Seven quantum particles joined as a network of 15 bonds: bounds from springs

Seven distinguishable particles of mass 1 move in the one-dimensional continuum at zero total momentum. They are bonded along 12, 13, 14, 25, 26, 27, 35, 36, 37, 45, 46, 47, 56, 57, 67, and H = Σpᵢ²/2mᵢ + Σ_bonds v(r), with ħ = 1. Bound the ground-state energy E for v = √r and v = r⁴.

Bounds are rounded outwards (lower ones down, upper ones up), and the constants in their formulas in the safe direction. Percentages come from the printed numbers.

If the kinetic energy is at least Σap², with each p conjugate to its bond, then E is at least the sum of the lowest levels e(a) of ap² + v. The naive split divides each particle's 1/2m equally among its bonds. Any springs kr²/2 on the bonds give a split that wastes nothing: if their ground state has ⟨r²⟩ = (1/2)D on a bond, then a = kD²/2 and p = Σₗ⟨rₗ·r⟩pₗ/⟨r²⟩ (optimized Hall–Post). In the tables D, a and e are rounded down in turn, and sums count each bond of a row. For k = 1 the normal modes' z = ω² solve (z − 3)(z − 4)²(z − 6)²(z − 7) = 0, and are 3, 4, 4, 6, 6, 7, so Σω = ΣD ≈ 13.28.
bonds | naive a | D | a
12, 13, 14 | 1/6 + 1/8 = 7/24 | 0.98682 | 0.48690
25, 26, 27, 35, 36, 37, 45, 46, 47 | 1/8 + 1/10 = 9/40 | 0.87409 | 0.38201
56, 57, 67 | 1/10 + 1/10 = 1/5 | 0.81649 | 0.33332

For v = √r, scaling gives e(a) ≥ 1.05961 a^(1/5). The best springs obey k ∝ 1/D^(3/4), solved by iteration (0.06 s) and rounded.
bond | naive e | e at k = 1 | tuned k | D | a | e
12 (×3) | 0.828 | 0.91755 | 0.83 | 1.06542 | 0.47107 | 0.91151
25 (×9) | 0.786 | 0.87409 | 0.94 | 0.90257 | 0.38287 | 0.87449
56 (×3) | 0.767 | 0.85058 | 1 | 0.82902 | 0.34363 | 0.85578
Summing over bonds gives E ≥ 11.859 (naive), 13.17120 (k = 1) and 13.17228 (tuned k). Parabolas α + 0.947 kr²/2 that touch v lie above it, so envelope theory gives Σα + (1/2)Σω ≤ 9.323 + 6.388 × √0.947, and E ≤ 15.540. A Gaussian with variances sD has ⟨H⟩ ≤ 1.5970/s + 12.072 s^(1/4), so E ≤ 13.287 at s = 0.601. Write it as exp(−ρ²/4s). Any function of this hyperradius ρ sees at most −1.0647∇² + 7.9642 √ρ in 6 dimensions, the operator that reproduces those terms, so E ≤ 13.253.
Thus 13.17228 ≤ E ≤ 13.253. Relative to the best upper bound, the three splits fall short by 11%, 0.62% and 0.61%, and the envelope misses by 17%. Tuning the springs closes 1% of the gap left at k = 1.

For v = r⁴, scaling gives e(a) ≥ 1.06036 a^(2/3). The best springs obey k ∝ D, solved by iteration (0.07 s) and rounded.
bond | naive e | e at k = 1 | tuned k | D | a | e
12 (×3) | 0.4663 | 0.65626 | 1 | 0.99923 | 0.49923 | 0.66729
25 (×9) | 0.3922 | 0.55825 | 0.91 | 0.91504 | 0.38097 | 0.55724
56 (×3) | 0.3626 | 0.50975 | 0.87 | 0.86548 | 0.32583 | 0.50208
Summing over bonds gives E ≥ 6.0165 (naive), 8.52228 (k = 1) and 8.52327 (tuned k). Parabolas α + 1.59 kr²/2 that touch v lie below it, so envelope theory gives Σα + (1/2)Σω ≥ −2.0105 + 6.3754 × √1.59, and E ≥ 6.0285. A Gaussian with variances sD has ⟨H⟩ ≤ 1.5939/s + 38.336 s², so E ≤ 8.6952 at s = 0.275. Functions of its hyperradius see at most −1.0626∇² + 0.79867 ρ⁴ in 6 dimensions, so E ≤ 8.6257.
Thus 8.52327 ≤ E ≤ 8.6257. Relative to the best upper bound, the three splits fall short by 30%, 1.2% and 1.2%, and the envelope misses by 30%. Tuning the springs closes under 1% of the gap left at k = 1.